Five pairs in 10 random-matrix levels, with constant pairing

A grain has 10 twofold levels at ε₁, …, ε₁₀ = 0, 0.5, 1.5, 3.2, 3.8, 4.9, 5.8, 7.5, 8.5, 9. With b_i† creating a pair in level i and n_i = b_i†b_i = 0 or 1, H = Σ 2ε_i n_i − Σ G_ij b_i†b_j, where G_ij = 0.5 for all i and j. Bound the lowest energy E of 10 electrons that are all paired (252 states).

Bounds are rounded outwards (lower ones down, upper ones up). Gaps come from the printed numbers.

The best single filling of five levels gives E ≤ 18 − 2.5 = 15.5. Second-order perturbation theory lowers that by 0.5²/2.2 + 0.5²/3.4 + 0.5²/4 + 0.5²/5.2 + … (25 terms) ≈ 0.770, to 14.730, which the bounds below show to be over E. ⟨H⟩ is linear in the positive matrix P_ij = ⟨b_i†b_j⟩ of trace 5, and a single pair's energies are ≥ −1.32, 0.60, 2.53, 5.74, …, so E ≥ 5·(−1.32) = −6.60. Yang's cap of 5·6/10 = 3 on P's eigenvalues gives E ≥ 3·(−1.32) + 2·0.60 ≥ −2.76.

Projected BCS gives E ≤ 14.066 and diagonalization gives E ≤ 14.017, a gain of 1.483 on the single filling, and gaps are shares of that. Minimizing ⟨H⟩ under more and more conditions that every state obeys (⪰ 0 marks a Gram matrix) gives lower bounds:
(1) P ⪰ 0, ⟨n_i⟩ ≤ 1 and Σ⟨n_i⟩ = 5 (55 moments, 20 ms): E ≥ 1.072, gap 873%. This optimum has |P(1,2)| = 1.00, above √((1 − ⟨n₁⟩)(1 − ⟨n₂⟩)) = √((1 − 1.00)(1 − 1.00)), which (2) forbids.
(2) Holes, ⟨b_i b_j†⟩ ⪰ 0 (55 moments, 30 ms): E ≥ 13.498, gap 35%.
(3) Positive density matrices for all 45 sets of two levels (100 moments, 0.1 s): E ≥ 13.498, no gain to these digits.
(4) ⟨n_i n_j⟩ ⪰ 0 and Σ_j ⟨n_i n_j⟩ = 5⟨n_i⟩ (100 moments, 0.1 s): E ≥ 13.935, gap 5.5%.
(5) The 20 matrices ⟨m b_i†b_j + (1 − m) b_j b_i†⟩ ⪰ 0, with m = n_k or 1 − n_k and i, j ≠ k (100 moments, 0.2 s): E ≥ 13.935, no gain to these digits.
(6) Both halves of (5) separately, with Σ_(k≠i,j) ⟨n_k b_i†b_j⟩ = 4 P_ij for i ≠ j (460 moments, 0.3 s): E ≥ 13.950, gap 4.5%.
At (5), dropping (2) gives 13.881, (3) gives 13.530 and (4) gives 13.766.

Some of the moments at some of these optima (uncertified), beside the trial states':
optimum | (1) | (2) | (4) | (6) | projected BCS | diagonalization
⟨n₁⟩ | 1.00 | 0.95 | 0.97 | 0.97 | 0.98 | 0.98
⟨n₂⟩ | 1.00 | 0.94 | 0.97 | 0.97 | 0.97 | 0.97
⟨n₃⟩ | 1.00 | 0.91 | 0.95 | 0.95 | 0.96 | 0.96
⟨n₄⟩ | 0.96 | 0.70 | 0.88 | 0.88 | 0.88 | 0.88
⟨n₅⟩ | 0.51 | 0.62 | 0.79 | 0.80 | 0.81 | 0.81
⟨n₆⟩ | 0.22 | 0.38 | 0.23 | 0.22 | 0.21 | 0.21
⟨n₇⟩ | 0.14 | 0.29 | 0.11 | 0.11 | 0.10 | 0.10
⟨n₈⟩ | 0.07 | 0.10 | 0.04 | 0.04 | 0.04 | 0.04
⟨n₉⟩ | 0.05 | 0.06 | 0.03 | 0.03 | 0.03 | 0.03
⟨n₁₀⟩ | 0.04 | 0.05 | 0.02 | 0.02 | 0.02 | 0.02
P(5,1) | 0.71 | 0.13 | 0.06 | 0.06 | 0.06 | 0.06
P(5,4) | 0.70 | 0.34 | 0.13 | 0.13 | 0.14 | 0.14
P(5,6) | 0.34 | 0.46 | 0.33 | 0.32 | 0.27 | 0.29
P(5,7) | 0.27 | 0.39 | 0.22 | 0.22 | 0.20 | 0.20
P(5,10) | 0.15 | 0.15 | 0.09 | 0.09 | 0.10 | 0.09
P's top eigenvalue | 5.00 | 2.17 | 1.51 | 1.51 | 1.47 | 1.48

So E is 13.950 to 14.017, with the lower bound from step (6), whose own certificate isn't printed. Other sectors are bounded by separate runs of step (6) and of the trial states. With levels 5 and 6 blocked by single electrons (energy 3.8 + 4.9) and four pairs in the rest, the total is 16.626 to 16.632. Breaking that pair changes the energy by 2.609 to 2.682, against 1.1 without interaction. With levels 4 and 6 blocked by single electrons (energy 3.2 + 4.9) and four pairs in the rest, the total is 17.178 to 17.185. Breaking that pair changes the energy by 3.161 to 3.235, against 1.7 without interaction.